Two bosons on a ring with a lattice of six wells

Two bosons (ħ = m = 1) move in the continuum on a ring of circumference 12, with −6 ≤ x ≤ 6, in the potential v(x) = −0.2 cos(πx). They have the softened dipolar repulsion w(r) = 1/(r² + 1)^(3/2) along the chord r = (12/π)|sin(πΔx/12)|. E is the lowest level without flux. What does a flux Φ of half a quantum do?

Bounds, including those on w and one-particle levels, are rounded outwards (lower ones down, upper ones up). Gaps come from the printed numbers.

The lowest one-particle levels are:
Φ | orbital | free wavenumber | energy to first order in v | certified at least
0 | 1 | 0 | 0 + 0 | −0.0041
0 | 2, 3 | ±(1/6)π | 0.1371 + 0 ± 0 | 0.1325, 0.1325
0 | 4, 5 | ±(1/3)π | 0.5483 + 0 ± 0 | 0.5410, 0.5410
½ | 1, 2 | ±(1/12)π | 0.0343 + 0 ± 0 | 0.0301, 0.0301
Dropping w gives E ≥ −2 × 0.0041 = −0.0082, and w ≥ w(12/π) ≥ 0.016 raises that to 0.0078.

A preliminary trial state gives E ≤ 0.09. Bazley's inequality w ≥ P[P(w + c)⁻¹P]⁻¹P − c holds for any projection P and shift c > 0. If P keeps the orbital products with energy under the cutoff 0.09 + c, all others stay at or above 0.09, and a finite matrix gives the bound. For the orbitals (1,1) alone, ⟨w⟩ ≈ 0.173 would become 1/15.07 − 0.02 ≈ 0.046 at c = 0.02. The cutoff 0.11 keeps one state and gives 0.038.

Rayleigh–Ritz gives upper bounds, and gaps are relative to w's effect, 0.0897.
c | cutoff | states | lower | upper | gap | time
0.02 | 0.11 | 1 | 0.03 | 0.17 | 156% | 50 ms
0.3 | 0.39 | 6 | 0.0774 | 0.0838 | 7.1% | 50 ms
1 | 1.09 | 15 | 0.08099 | 0.08186 | 0.97% | 50 ms
3 | 3.09 | 38 | 0.08145 | 0.08158 | 0.14% | 50 ms
10 | 10.09 | 121 | 0.0815002 | 0.0815026 | 0.0027% | 70 ms
So 0.0815002 ≤ E ≤ 0.0815026.

The same method encloses the other state.
state | bound without w | main orbitals and weight | lower | upper | minus E
lowest level at Φ = ½ | 0.0602 | degenerate | 0.1497806 | 0.1497829 | [0.0682780, 0.0682827]
The flux raises the ground state by between 0.0682780 and 0.0682827.

Other repulsions give:
w | ground state at Φ = 0 | at Φ = ½ | shift
0.1/(r² + 1)^(3/2) | [0.00775, 0.00777] | [0.07606, 0.07607] | [0.06829, 0.06832]
0.25/(r² + 1)^(3/2) | [0.02694, 0.02695] | [0.09524, 0.09525] | [0.06829, 0.06831]
0.5/(r² + 1)^(3/2) | [0.05049, 0.05050] | [0.11879, 0.11880] | [0.06829, 0.06831]
1.5/(r² + 1)^(3/2) | [0.10337, 0.10338] | [0.17164, 0.17165] | [0.06826, 0.06828]